Weighted cluster bounds for the Hubbard model on a chain with triangles, four-rings and four sites per cell at n = 1

Spin-½ electrons move on an infinite one-dimensional lattice with sites A, B, C and D in each cell. Each cell's bonds, with the far end's cell offset in brackets, are of five types:
  α: A–B, A–C
  β: B–C
  γ: B–D, C–D
  δ: B–B(1), C–C(1)
  ζ: D–D(1)
Coordination numbers are 2 for A, 5 for B and C, and 4 for D.

  H = −Σ_bonds t T_ij + Σ_sites U d_i,

with T_ij = Σ_σ (c†_iσ c_jσ + h.c.), n_i = n_i↑ + n_i↓ and d_i = n_i↑ n_i↓. Here t = 1 and U = 8. There is n = 1 electron per site, and e is the ground-state energy per site. How well do clusters of 2 to 8 sites, and stars, bound e from below?

Bounds are rounded outwards (lower ones down, upper ones up), and levels are rounded down unless marked “about”. Unless stated otherwise, gaps and percentages come from the printed numbers.

Single bonds. Sharing each site's terms equally among its bonds writes H − μ Σ n_i, with μ = 4, as a sum of two-site operators h.
  α, 2 per cell (1 = A, 2 = B): h = −T_12 + 4 d_1 + 1.6 d_2 − 2 n_1 − 0.8 n_2. With N = 0 to 4 electrons the lowest levels are 0, −1.4 − 0.2√34 ≥ −2.5662, −1.4 − 0.2√149 ≥ −3.8414, −1.4 − 0.2√34 ≥ −2.5662 and 0.
  β, 1 per cell (1 = B, 2 = C): h = −T_12 + 1.6(d_1 + d_2) − 0.8(n_1 + n_2). The levels are 0, −1.8, −0.8 − 0.4√29 ≥ −2.9541, −1.8 and 0.
  γ, 2 per cell (1 = B, 2 = D): h = −T_12 + 1.6 d_1 + 2 d_2 − 0.8 n_1 − n_2. The levels are 0, −0.9 − 0.1√101 ≥ −1.9050, −0.9 − 0.1√481 ≥ −3.0932, −0.9 − 0.1√101 ≥ −1.9050 and 0.
  δ, 2 per cell (1 = B, 2 = B): the same h as β.
  ζ, 1 per cell (1 = D, 2 = D): h = −T_12 + 2(d_1 + d_2) − (n_1 + n_2). The levels are 0, −2, −1 − √5 ≥ −3.2361, −2 and 0.
A cell has ⟨Σ n_i⟩ = 4, so e ≥ [2 × (−3.8414) − 2.9541 + 2 × (−3.0932) + 2 × (−2.9541) − 3.2361 + 4 × 4]/4 = −2.4919.

Stars. Give each site its own terms, with μ = 4, and half of each of its bonds. Its neighbours then enter through a single orbital 2, with hopping ½√(Σt²).
  A: Σt² = 2 × 1², so h = −√0.5 T_12 + 8 d_1 − 4 n_1, with lowest levels 0, −2 − 1.5√2 ≥ −4.1214, −2 − √6 ≥ −4.4495, −2 − 1.5√2 ≥ −4.1214 and 0 for N = 0 to 4.
  B and C: Σt² = 5 × 1², so h = −√1.25 T_12 + 8 d_1 − 4 n_1, with lowest levels 0, −2 − 0.5√21 ≥ −4.2913, −5, −2 − 0.5√21 ≥ −4.2913 and 0 for N = 0 to 4.
  D: Σt² = 4 × 1², so h = −T_12 + 8 d_1 − 4 n_1, with lowest levels 0, −2 − √5 ≥ −4.2361, −2 − 2√2 ≥ −4.8285, −2 − √5 ≥ −4.2361 and 0 for N = 0 to 4.
So e ≥ [−4.4495 + 2 × (−5.0000) − 4.8285 + 4 × 4]/4 = −0.8195.

Upper bounds come from trial states. Uncorrelated sites, filled at random so as to minimize just the on-site terms, have energy 0. A Hartree–Fock state in a doubled cell (local spins up to 0.47, hardly any net spin) gives e ≤ −0.4141. Matrix-product states of bond dimension 16, 40 and 100 give e ≤ −0.4262, −0.4707 and −0.4792. A gap is the distance from a lower bound to −0.4792, relative to the energy 0.4792 gained over the uncorrelated sites.

Anderson's clusters. Averaging a ground state over the lattice's symmetries keeps its energy and gives equivalent terms equal means. The equivalent sites are B ~ C. So if a cluster operator h has the same total coefficient, for each type of term, as one cell of H − μ Σ n_i, then 4e − 4μ = ⟨h⟩, which is at least the lowest level λ of h over all sectors of particle number and Sᶻ. Each bound has its own best μ, and a cluster's means refer to a mixture of the lowest states of h with the right density. Several clusters (I, II, …) may share h, and then their λ add. In equal sharing, each of them counts once for every symmetric copy that it has per cell. The table gives the lower bound on e when each total is shared equally, and when the shares are optimized. Sites are named by position, so B1 is site B of cell 1.
row | sites | shape | bonds | largest sector | equal weights | optimized | gap | seconds
(a) | A0 B0 C0; B0 D0 B1; B0 D0 D1 | triangle; path; path | 2α 1β; 1γ 1δ; 1γ 1ζ | 9 | −1.4829 | −1.3160 | 175% | 0.2
(b) | A0 B0 C0; B0 D0 D1; A0 B0 B1 | triangle; path; path | 2α 1β; 1γ 1ζ; 1α 1δ | 9 | −1.7342 | −1.5696 | 228% | 0.3
(c) | A0 B0 C0 D0; B0 D0 B1 D1 | two triangles; 4-ring | 2α 1β 2γ; 2γ 1δ 1ζ | 36 | −1.1792 | −1.1154 | 133% | 0.3
(d) | A0 B0 C0 D0 D1; A0 B0 C0 D0 B1 | two triangles, one dangling site; two triangles, one dangling site | 2α 1β 2γ 1ζ; 2α 1β 2γ 1δ | 100 | −1.2340 | −0.9329 | 95% | 0.8
(e) | A0 B0 C0 D0 B1; D0 B1 C1 D1 D2 | two triangles, one dangling site; triangle, two dangling sites | 2α 1β 2γ 1δ; 1β 2γ 2ζ | 100 | −1.1418 | −0.8479 | 77% | 0.8
(f) | A0 B0 C0 D0 B1 D1 | two triangles, 4-ring | 2α 1β 3γ 1δ 1ζ | 400 | −1.0043 | −0.8382 | 75% | 0.7
(g) | A0 B0 C0 D0 B1 C1 D1 | three triangles, three 4-rings | 2α 2β 4γ 2δ 1ζ | 1225 | −0.7954 | −0.7757 | 62% | 1
(h) | B0 D0 A1 B1 C1 D1 B2 | two triangles, 4-ring, one dangling site | 2α 1β 3γ 2δ 1ζ | 1225 | −0.8404 | −0.6963 | 45% | 2
(i) | A0 B0 C0 D0 A1 B1 C1 D1 | four triangles, three 4-rings | 4α 2β 4γ 2δ 1ζ | 4900 | −0.7623 | −0.7623 | 59% | 2
(j) | B0 D0 A1 B1 C1 D1 B2 D2 | two triangles, two 4-rings | 2α 1β 4γ 2δ 2ζ | 4900 | −0.8011 | −0.6245 | 30% | 11
With equal weights (d) and (j) each lose to some smaller cluster. Optimized, (h) with 7 sites beats every equal-weight row. At equal size, optimized (h) beats (g) and (j) beats (i) despite having fewer bonds.

Number the sites as listed, from 1. Row (a) has bonds α 12 13, β 23 in I, γ 12, δ 13 in II and γ 12, ζ 23 in III. Its optimized weights, at μ = 3.99, round to
  h on I = −2(T_12 + T_13)/2 − T_23 + 8 d_1 + 4.75(d_2 + d_3)/2 − 3.99 n_1 − 3.18(n_2 + n_3)/2.
  h on II = −1.28 T_12 − 2 T_13 + 9 d_1 + 2.43 d_3 + 0.03 d_2 − 3.98 n_1 − 0.91 n_3 + 0.02 n_2.
  h on III = −0.72 T_12 − T_23 − 0.18 d_1 + 6.31 d_2 + 1.66 d_3 + 0.09 n_1 − 3.17 n_2 − 0.84 n_3.
With 0, 1, 2, … electrons the lowest levels are about 0.00, −4.87, −8.09, −8.635, −7.81, −6.03, −1.59 on I; 0.00, −5.22, −7.513, −7.515, −7.34, −4.43, 1.72 on II; 0.00, −3.66, −5.073, −5.074, −5.076, −3.68, −0.05 on III. The proved minima give e ≥ [−8.6346 − 7.5154 − 5.0762 + 3.99 × 4]/4 ≥ −1.3166. A separate certificate, not shown, has less rounded coefficients, and its own minima over all particle numbers give −1.3160.

Row (e) has bonds α 12 13, β 23, γ 24 34, δ 25 in I and β 23, γ 24 34, ζ 14 45 in II. Its optimized weights, at μ = 3.81, round to
  h on I = −1.61 T_12 − 0.39 T_13 − 0.96 T_23 − 1.13 T_24 − 0.17 T_34 − 2 T_25 + 8 d_1 + 12.91 d_2 − 0.02 d_3 + 3.11 d_5 + 0.87 d_4 − 3.81 n_1 − 6.38 n_2 − 0.1 n_3 − 1.06 n_5 − 0.66 n_4.
  h on II = −0.04 T_23 − 0.7(T_24 + T_34)/2 − (T_14 + T_45)/2 + 0.97(d_1 + d_5)/2 + 6.16 d_4 − 0.08(n_2 + n_3)/2 − 0.32(n_1 + n_5)/2 − 2.83 n_4.
The levels are about 0.00, −7.93, −12.47, −14.10, −14.710, −14.713, −14.716, −14.42, −12.04, −7.24, 0.85 on I; 0.00, −3.08, −3.74, −3.84, −3.920, −3.920, −3.920, −3.920, −3.66, −2.88, 0.67 on II. The proved minima give e ≥ [−14.7162 − 3.9205 + 3.81 × 4]/4 ≥ −0.8492. A separate certificate with less rounded coefficients gives −0.8479.

Row (f) has bonds α 12 13, β 23, γ 24 34 56, δ 25, ζ 46. Its optimized weights, at μ = 3.56, round to
  h = −1.53 T_12 − 0.47 T_13 − T_23 − 1.08 T_24 − 0.24 T_34 − 0.68 T_56 − 2 T_25 − T_46 + 8 d_1 + 12.61 d_2 − 0.04 d_3 + 3.43 d_5 + 4.57 d_4 + 3.43 d_6 − 3.56 n_1 − 5.96 n_2 − 0.08 n_3 − 1.08 n_5 − 2.08 n_4 − 1.48 n_6.
The levels are about 0.00, −7.60, −12.14, −14.90, −16.69, −17.595, −17.593, −17.586, −15.84, −13.36, −9.91, −4.73, 3.52. The proved minimum gives e ≥ [−17.5951 + 3.56 × 4]/4 ≥ −0.8388. A separate certificate with less rounded coefficients gives −0.8382.

Row (g) has bonds α 12 13, β 23 56, γ 24 34 57 67, δ 25 36, ζ 47. In its certificate, at μ = 4.31, h is the sum over rows of the coefficient times the average of the operators.
operators | equal share | mean at equal shares (uncertified) | optimized coefficient, rounded
T_ij on β bonds, total −1:
  T_23 | 1/2 | 0.07 | −0.64
  T_56 | 1/2 | 0.07 | −0.36
T_ij on γ bonds, total −2:
  T_24, T_34 | 1/2 | 0.18 | −1.24
  T_57, T_67 | 1/2 | 0.26 | −0.76
d_i on B and C, total 16:
  d_2, d_3 | 1/2 | 0.09 | 14.45
  d_5, d_6 | 1/2 | 0.07 | 1.55
d_i on D, total 8:
  d_4 | 1/2 | 0.07 | 3.77
  d_7 | 1/2 | 0.07 | 4.23
n_i on B and C, total −8.62:
  n_2, n_3 | 1/2 | 1.00 | −7.65
  n_5, n_6 | 1/2 | 1.00 | −0.97
n_i on D, total −4.31:
  n_4 | 1/2 | 1.00 | −2.04
  n_7 | 1/2 | 0.99 | −2.27
The terms that leave no choice add −2(T_12 + T_13)/2 − 2(T_25 + T_36)/2 − T_47 + 8 d_1 − 4.31 n_1.
The levels are about 0.00, −6.04, −11.06, −14.24, −16.89, −18.82, −19.80, −20.343, −20.341, −19.25, −17.65, −15.01, −11.70, −7.39, −2.48. The proved minimum gives e ≥ [−20.3427 + 4.31 × 4]/4 ≥ −0.7757. Equal weights let ⟨T_57⟩ exceed ⟨T_24⟩ by 0.08, and the optimum brings both to about 0.21.

Reweighting (g) gains 0.0197, or 6.2% of its gap at equal weights. By the unrounded bounds of separate runs, reweighting only d_i gives 8% of that gain, only T_ij gives 4% and only n_i gives under 1%. Reweighting all but d_i gives 4%, all but T_ij gives 72% and all but n_i gives 13%.

The gap 0.2965 of (g) splits among the terms of H by the difference of their uncertified means:
term | coefficient per site | mean in the bound | in the best trial state | part of the gap
T_ij on α bonds | −0.5 | 0.5536 | 0.5828 | −0.015
T_ij on β bonds | −0.25 | 0.0944 | 0.0563 | 0.010
T_ij on γ bonds | −0.5 | 0.2143 | 0.4359 | −0.111
T_ij on δ bonds | −0.5 | 1.2173 | 0.4780 | 0.370
T_ij on ζ bonds | −0.25 | 1.2740 | 0.4895 | 0.196
d_i on A | 2 | 0.0361 | 0.0291 | −0.014
d_i on B and C | 4 | 0.0851 | 0.0633 | −0.087
d_i on D | 2 | 0.0732 | 0.0471 | −0.052

Result: −0.6245 ≤ e ≤ −0.4792, a gap of 30%. The lower bound comes from row (j), by a separate certificate that is not shown. The best mean-field energy found, −0.4141, is too high by 0.0651 to 0.2104.